Temple and Schur bounds for Fe₄ as a sulfide-bridged chain

Sites 1, 2, 4 are Fe²⁺ (s = 2); site 3 is Fe³⁺ (s = 5/2). H = Σ J Sᵢ·Sⱼ over 3 bonds (model values, cm⁻¹):
J = 100 on 2–3, 3–4
J = 90 on 1–2
Bound E(S), the lowest energy of total spin S, and find the ground state's spin.

Bounds are rounded outwards (lower ones down, upper ones up), and the squared elements w and the terms of Schur's sum are rounded up. Errors and differences come from the printed numbers.

With S(…) summing spins, H is H₀ = 100 S(2,4)·S₃ plus V = 90 S₁·S₂. If S(2,4) and S(2,3,4) have spins a and b, H₀ has Kambe's levels ε = −50 a(a+1) + 50 b(b+1) − 437.5. Also 90 S₁·S₂ ≥ −90×2×(2 + 1) = −540.

By Weyl, a sector's nth level is at least its nth ε − 540; ρ is this bound for n = 2. Its first Kambe state has ⟨H⟩ = η ≥ E, where each bond of V adds J × projection factors × the dot product of the groups it joins. V's squared elements w to other states follow from 6j symbols, and only nonzero ones are listed. Temple gives E ≥ η − Σw/(ρ − η) if η < ρ. The Schur complement gives E ≥ L if L < ρ and Σ w/(ε − 540 − L) ≤ η − L.

S = 1/2, 9 multiplets: (a, b) = (4, 3/2) at ε = −1250, (4, 5/2) at −1000, (3, 3/2) at −850, (3, 5/2) at −600, …
  η = −1250 + 90×(−9/2) = −1655, and ρ = −1540.
  To (4, 5/2) at −1000: w = 90²×1/2 = 4050
  To (3, 3/2) at −850: w = 90²×243/140 < 14060
  To (3, 5/2) at −600: w = 90²×1/70 < 115.8
  Temple: E ≥ −1655 − 18225.8/115 ≥ −1813.5, worse than Weyl's −1790.
  Schur: L = −1720.3 works, as 4050/180.3 + 14060/330.3 + 115.8/580.3 ≤ 22.47 + 42.57 + 0.2 = 65.24 ≤ 65.3.

S = 3/2, 15 multiplets: (a, b) = (4, 3/2) at ε = −1250, (3, 1/2) at −1000, (4, 5/2) at −1000, (3, 3/2) at −850, …
  η = −1250 + 90×(−3) = −1520, and ρ = −1540.
  To (3, 1/2) at −1000: w = 90²×27/14 < 15622
  To (4, 5/2) at −1000: w = 90²×7/4 = 14175
  To (3, 3/2) at −850: w = 90²×27/35 < 6249
  To (3, 5/2) at −600: w = 90²×1/20 = 405
  Temple fails, as η ≥ ρ.
  Schur: L = −1712.7 works, as 15622/172.7 + 14175/172.7 + 6249/322.7 + 405/572.7 ≤ 90.46 + 82.08 + 19.37 + 0.71 = 192.62 ≤ 192.7.

S = 5/2, 18 multiplets: (a, b) = (4, 3/2) at ε = −1250, (3, 1/2) at −1000, (4, 5/2) at −1000, (3, 3/2) at −850, …
  η = −1250 + 90×(−1/2) = −1295, and ρ = −1540.
  To (3, 1/2) at −1000: w = 90²×3 = 24300
  To (4, 5/2) at −1000: w = 90²×3 = 24300
  To (3, 3/2) at −850: w = 90²×3/140 < 173.6
  To (3, 5/2) at −600: w = 90²×3/35 < 694.3
  Temple fails, as η ≥ ρ.
  Schur: L = −1670.3 works, as 24300/130.3 + 24300/130.3 + 173.6/280.3 + 694.3/530.3 ≤ 186.5 + 186.5 + 0.62 + 1.31 = 374.93 ≤ 375.3.

S = 7/2, 18 multiplets: (a, b) = (4, 3/2) at ε = −1250, (4, 5/2) at −1000, (3, 3/2) at −850, (4, 7/2) at −650, …
  η = −1250 + 90×3 = −980, and ρ = −1540.
  To (4, 5/2) at −1000: w = 90²×3 = 24300
  To (3, 3/2) at −850: w = 90²×27/35 < 6249
  To (3, 5/2) at −600: w = 90²×3/35 < 694.3
  Temple fails, as η ≥ ρ.
  Schur: L = −1582.8 works, as 24300/42.8 + 6249/192.8 + 694.3/442.8 ≤ 567.76 + 32.42 + 1.57 = 601.75 ≤ 602.8.

Diagonalization certifies −1688.838 ≤ E(1/2) ≤ −1688.837. Errors from that upper end, relative to η − E ≈ −1655 + 1688.837 = 33.837, with Schur and Ritz keeping the lowest Kambe states exactly:
  Weyl: ≥ −1790 (299%)
  Temple: ≥ −1813.5 (368%)
  1 state: ≥ −1720.3 (93%), ≤ −1655 (100%)
  2 states: ≥ −1706.2 (51%), ≤ −1668.1 (61%)
  3 states: ≥ −1691.3 (7.3%), ≤ −1685.6 (9.6%)
  5 states: ≥ −1688.98 (0.42%), ≤ −1688.60 (0.70%)
  8 states: ≥ −1688.839 (<0.01%), ≤ −1688.836 (<0.01%)
Second-order perturbation theory, −1655 − 4050/250 − 14060/400 − 115.8/650 ≈ −1706.5, is too low by 52% of η − E.

For other spins Weyl gives E(9/2) ≥ −1540 from (4, 5/2), E(11/2) ≥ −1190 from (4, 7/2), E(13/2) ≥ −740 from (4, 9/2), and no less for the rest. That leaves S = 1/2 and 3/2 open. With every sector diagonalized, E(1/2) ≤ −1688.837 and any other spin has E ≥ −1609.89, so 1/2 is lowest, by at least 78.947 cm⁻¹.